Sharing the field among bonds: the XYZ model in a field on an infinite decorated chain of three sites per cell

Each site has a spin ½ with Pauli matrices X, Y, Z, and a string is a product of these. H is the sum of h over all shifts of the site numbers by multiples of 3. Enclose the ground-state energy per cell, e₀, for
  (a) h = −7X₁X₃ − Y₁Y₃ + Z₁Z₃ − 2X₂X₃ + Y₂Y₃ + 2Z₂Z₃ − 2X₂X₅ + Y₂Y₅ + 2Z₂Z₅ − 2X₃X₄ + Y₃Y₄ + 2Z₃Z₄ − 6Z₁ − 6Z₂ − 8Z₃
  (b) h = −5X₁X₃ − Y₁Y₃ + 2Z₁Z₃ − 2X₂X₃ − Y₂Y₃ + 2Z₂Z₃ − 4X₂X₅ − Y₂Y₅ − 5X₃X₄ − Y₃Y₄ − 8Z₁ − 4Z₂ − 8Z₃
  (c) h = −4X₁X₃ − 4X₂X₃ − Y₂Y₃ − 3X₂X₅ − 5X₃X₄ − 6Z₁ − 6Z₂ − 6Z₃
  (d) h = −5X₁X₃ − 2Y₁Y₃ − Z₁Z₃ − 8X₂X₃ − 2Y₂Y₃ − 9X₂X₅ − 3Y₂Y₅ − Z₂Z₅ − 9X₃X₄ − 3Y₃Y₄ − Z₃Z₄ − 6Z₁ − 12Z₂ − 10Z₃

Bounds are rounded outwards (lower ones down, upper ones up). Percentages come from the rounded numbers as printed.

(a) Giving each term its own lowest eigenvalue, e₀ ≥ −44. On one bond, ZZ = q = ±1 is conserved, so YY = −qXX and the second Z is q times the first. That leaves two anticommuting strings, so xXX + yYY + zZZ with fields −b and −b′ has the lowest level qz − √((x − qy)² + (b + qb′)²), listed below for q = 1 and then −1. Each site's field may be divided among its bonds so as to raise the total. Split h, up to shifts, into the left sides of
  −7X₁X₃ − Y₁Y₃ + Z₁Z₃ − 4Z₁ − 4Z₃ ≥ min(1 − √(6² + 8²), −1 − √(8² + 0²)) = −9
  −2X₂X₃ + Y₂Y₃ + 2Z₂Z₃ − 2Z₂ − 2Z₃ ≥ min(2 − √(3² + 4²), −2 − √(1² + 0²)) = −3
  −2X₂X₅ + Y₂Y₅ + 2Z₂Z₅ − 2Z₂ − 2Z₅ ≥ −3
  −2X₃X₄ + Y₃Y₄ + 2Z₃Z₄ − 2Z₃ − 2Z₄ ≥ −3
So e₀ ≥ −18.

Both values of q tie on every bond, as these fields are tuned to make a product state exact. With ⟨Z⟩ = 1/2 and ⟨X⟩ = √3/2 on every site, ⟨h⟩ = −13·(3/4) + 7·(1/4) − 20·(1/2) = −18. The bounds meet, so e₀ = −18.

(b) Term by term, e₀ ≥ −44. Split h, up to shifts, into the left sides of
  −5X₁X₃ − Y₁Y₃ + 2Z₁Z₃ − (9/2)Z₁ − (9/2)Z₃ ≥ min(2 − √(4² + 9²), −2 − √(6² + 0²)) = −8
  −2X₂X₃ − Y₂Y₃ + 2Z₂Z₃ − 2Z₂ − 2Z₃ ≥ min(2 − √(1² + 4²), −2 − √(3² + 0²)) = −5
  −4X₂X₅ − Y₂Y₅ − Z₂ − Z₅ ≥ min(−√(3² + 2²), −√(5² + 0²)) = −5
  −5X₃X₄ − Y₃Y₄ − (3/2)Z₃ − (7/2)Z₄ ≥ min(−√(4² + 5²), −√(6² + 2²)) = −√41
So e₀ ≥ −18 − √41 ≥ −24.4032.

For an upper bound, take the state (unnormalized, with Z = 1 on ↑), repeated every three sites:
  7|↑↑↑⟩ + 5|↑↑↓⟩ + 6|↑↓↑⟩ + 3|↑↓↓⟩ + 4|↓↑↑⟩ + 2|↓↑↓⟩ + 3|↓↓↑⟩ + |↓↓↓⟩ on sites 1, 2 and 3, with ⟨X₁⟩ = 118/149, ⟨Y₁⟩ = ⟨Y₂⟩ = ⟨Y₃⟩ = 0, ⟨Z₁⟩ = 89/149, ⟨X₂⟩ = 142/149, ⟨Z₂⟩ = 39/149, ⟨X₃⟩ = 128/149, ⟨Z₃⟩ = 71/149, ⟨X₁X₃⟩ = 98/149, ⟨Y₁Y₃⟩ = 18/149, ⟨Z₁Z₃⟩ = 31/149, ⟨X₂X₃⟩ = 122/149, ⟨Y₂Y₃⟩ = 22/149, ⟨Z₂Z₃⟩ = 1/149
A term's mean is the product of its parts' means in the blocks. This gives ⟨h⟩ = −5·(98/149) − 18/149 + 2·(31/149) − 2·(122/149) − 22/149 + 2·(1/149) − 4·(142/149)·(142/149) − 5·(128/149)·(118/149) − 8·(89/149) − 4·(39/149) − 8·(71/149) ≤ −21.4373.

Hence −24.4032 ≤ e₀ ≤ −21.4373, a gap of 14% of the trial energy's depth below the spectrum's mean (at 0). A ring of 12 sites gives −21.543 (uncertified).

(c) Term by term, e₀ ≥ −35. Split h, up to shifts, into the left sides of
  −4X₁X₃ − (5/2)Z₁ − 2Z₃ ≥ min(−√(4² + (9/2)²), −√(4² + (1/2)²)) = −√145/2
  −4X₂X₃ − Y₂Y₃ − 2Z₂ − 2Z₃ ≥ min(−√(3² + 4²), −√(5² + 0²)) = −5
  −3X₂X₅ − 2Z₂ − 2Z₅ ≥ min(−√(3² + 4²), −√(3² + 0²)) = −5
  −5X₃X₄ − 2Z₃ − (7/2)Z₄ ≥ min(−√(5² + (11/2)²), −√(5² + (3/2)²)) = −√221/2
So e₀ ≥ −10 − √145/2 − √221/2 ≥ −23.4539.

For an upper bound, take these blocks side by side, repeated every three sites:
  2|↑⟩ − |↓⟩ on site 2, with ⟨X₂⟩ = −4/5, ⟨Y₂⟩ = 0, ⟨Z₂⟩ = 3/5
  6|↑↑⟩ − 3|↑↓⟩ − 3|↓↑⟩ + 2|↓↓⟩ on sites 3 and 4, with ⟨X₃⟩ = ⟨X₄⟩ = −24/29, ⟨Y₃⟩ = 0, ⟨Z₃⟩ = ⟨Z₄⟩ = 16/29, ⟨X₃X₄⟩ = 21/29
This gives ⟨h⟩ = −4·(−24/29)·(−24/29) − 4·(−4/5)·(−24/29) − 3·(−4/5)·(−4/5) − 5·(21/29) − 6·(16/29) − 6·(3/5) − 6·(16/29) ≤ −21.1492.

Hence −23.4539 ≤ e₀ ≤ −21.1492, a gap of 11% of the trial energy's depth below the spectrum's mean (at 0). A ring of 12 sites gives −21.409.

(d) Term by term, e₀ ≥ −72. Split h, up to shifts, into the left sides of
  −5X₁X₃ − 2Y₁Y₃ − Z₁Z₃ − 2Z₁ − 2Z₃ ≥ min(−1 − √(3² + 4²), 1 − √(7² + 0²)) = −6
  −8X₂X₃ − 2Y₂Y₃ − 4Z₂ − 4Z₃ ≥ min(−√(6² + 8²), −√(10² + 0²)) = −10
  −9X₂X₅ − 3Y₂Y₅ − Z₂Z₅ − 4Z₂ − 4Z₅ ≥ min(−1 − √(6² + 8²), 1 − √(12² + 0²)) = −11
  −9X₃X₄ − 3Y₃Y₄ − Z₃Z₄ − 4Z₃ − 4Z₄ ≥ −11
So e₀ ≥ −38.

With ⟨Z⟩ = 1/2 and ⟨X⟩ = √3/2 on every site, ⟨h⟩ = −31·(3/4) − 3·(1/4) − 28·(1/2) = −38. The bounds meet, so e₀ = −38.